Euler–Rayleigh sums for a finite-range well in three dimensions

(a) A particle in three dimensions has H = p² − λv, with ħ = 1, v = 1 + r² for r < 1 and v = 0 beyond. Enclose the coupling λ₁ above which it has a negative level with angular momentum ℓ = 1. Also bound the next such coupling λ₂ with the same symmetry.
(b) As in (a), with v = 1 + r³ in place of 1 + r².
(c) As in (a), with v = 1 + r⁴ in place of 1 + r².

Bounds are rounded outwards (lower ones down, upper ones up). Gaps and percentages come from the rounded numbers as printed.

(a) Writing ψ = rYf(r), with Y a spherical harmonic, makes f a radial function in 5 dimensions, with ∇²f = f″ + 4f′/r and weight r⁴. At zero energy f ∝ 1/r³ outside, so f′(1) = −3f(1). The regular solution of −∇²f = λvf is Σ(−λ)ᵏfₖ, with f₀ = 1, and each rⁿ in vfₖ puts rⁿ⁺²/((n + 2)(n + 5)) into fₖ₊₁. With cₖ = fₖ(1) + fₖ′(1)/3, Σ(−λ)ᵏcₖ is entire of order ½ and equals Π(1 − λ/λⱼ). Newton's identities give sₖ = Σλⱼ⁻ᵏ, and sₖ^(−1/k) < λ₁ < sₖ₋₁/sₖ.

Order 1:
  f₁ = r²/10 + r⁴/28
  c₁ = 1/6 + 1/12 = 1/4
  s₁ = c₁ = 1/4
so λ₁ ≥ 4.

Order 2:
  f₂ = r⁴/280 + 19r⁶/7560 + r⁸/2464
  c₂ = 1/120 + 19/2520 + 1/672 = 5/288
  s₂ = c₁s₁ − 2c₂ = 1/16 − 5/144 = 1/36
so λ₁ ≥ 6 and λ₁ ≤ 9.

Order 3:
  f₃ = r⁶/15120 + 23r⁸/332640 + 971r¹⁰/43243200 + r¹²/443520
  c₃ = 1/5040 + 23/90720 + 971/9979200 + 1/88704 = 113/201600
  s₃ = c₁s₂ − c₂s₁ + 3c₃ = 1/144 − 5/1152 + 113/67200 = 3/700
so λ₁ ≥ 6.156 and λ₁ ≤ 6.482.

So 6.156 ≤ λ₁ ≤ 6.482, a gap of 5.3% of λ₁ itself. Numerically (uncertified) λ₁ ≈ 6.1791. On the same scale the lower bounds 4.000, 6.000 and 6.156 miss it by 35%, 2.9% and 0.37%, and the upper bounds 9.000 and 6.482 by 46% and 4.9%.

Removing the first term from s₂, which works best, gives λ₂ ≥ (1/36 − 1/6.482²)^(−1/2) ≥ 15.8, against about 28.6 (uncertified).

(b) Order 1:
  f₁ = r²/10 + r⁵/40
  c₁ = 1/6 + 1/15 = 7/30
  s₁ = c₁ = 7/30
so λ₁ ≥ 4.28.

Order 2:
  f₂ = r⁴/280 + r⁷/560 + r¹⁰/5200
  c₂ = 1/120 + 1/168 + 1/1200 = 127/8400
  s₂ = c₁s₁ − 2c₂ = 49/900 − 127/4200 = 61/2520
so λ₁ ≥ 6.42 and λ₁ ≤ 9.64.

Order 3:
  f₃ = r⁶/15120 + r⁹/20160 + r¹²/91000 + r¹⁵/1404000
  c₃ = 1/5040 + 1/5040 + 1/18200 + 1/234000 = 83/182000
  s₃ = c₁s₂ − c₂s₁ + 3c₃ = 61/10800 − 127/36000 + 249/182000 = 6857/1965600
so λ₁ ≥ 6.593 and λ₁ ≤ 6.939.

So 6.593 ≤ λ₁ ≤ 6.939, a gap of 5.2% of λ₁ itself. Numerically (uncertified) λ₁ ≈ 6.6175. On the same scale the lower bounds 4.280, 6.420 and 6.593 miss it by 35%, 3.0% and 0.37%, and the upper bounds 9.640 and 6.939 by 46% and 4.9%.

Removing the first term from s₂, which works best, gives λ₂ ≥ (61/2520 − 1/6.939²)^(−1/2) ≥ 17, against about 30.8 (uncertified).

(c) Order 1:
  f₁ = r²/10 + r⁶/54
  c₁ = 1/6 + 1/18 = 2/9
  s₁ = c₁ = 2/9
so λ₁ ≥ 4.5.

Order 2:
  f₂ = r⁴/280 + 2r⁸/1485 + r¹²/9720
  c₂ = 1/120 + 2/405 + 1/1944 = 67/4860
  s₂ = c₁s₁ − 2c₂ = 4/81 − 67/2430 = 53/2430
so λ₁ ≥ 6.77 and λ₁ ≤ 10.19.

Order 3:
  f₃ = r⁶/15120 + 409r¹⁰/10810800 + 31r¹⁴/5089392 + r¹⁸/3674160
  c₃ = 1/5040 + 409/2494800 + 31/898128 + 1/524880 = 1439/3608550
  s₃ = c₁s₂ − c₂s₁ + 3c₃ = 53/10935 − 67/21870 + 1439/1202850 = 1792/601425
so λ₁ ≥ 6.949 and λ₁ ≤ 7.321.

So 6.949 ≤ λ₁ ≤ 7.321, a gap of 5.3% of λ₁ itself. Numerically (uncertified) λ₁ ≈ 6.9753. On the same scale the lower bounds 4.500, 6.770 and 6.949 miss it by 35%, 2.9% and 0.38%, and the upper bounds 10.190 and 7.321 by 46% and 5.0%.

Removing the first term from s₂, which works best, gives λ₂ ≥ (53/2430 − 1/7.321²)^(−1/2) ≥ 17.8, against about 32.2 (uncertified).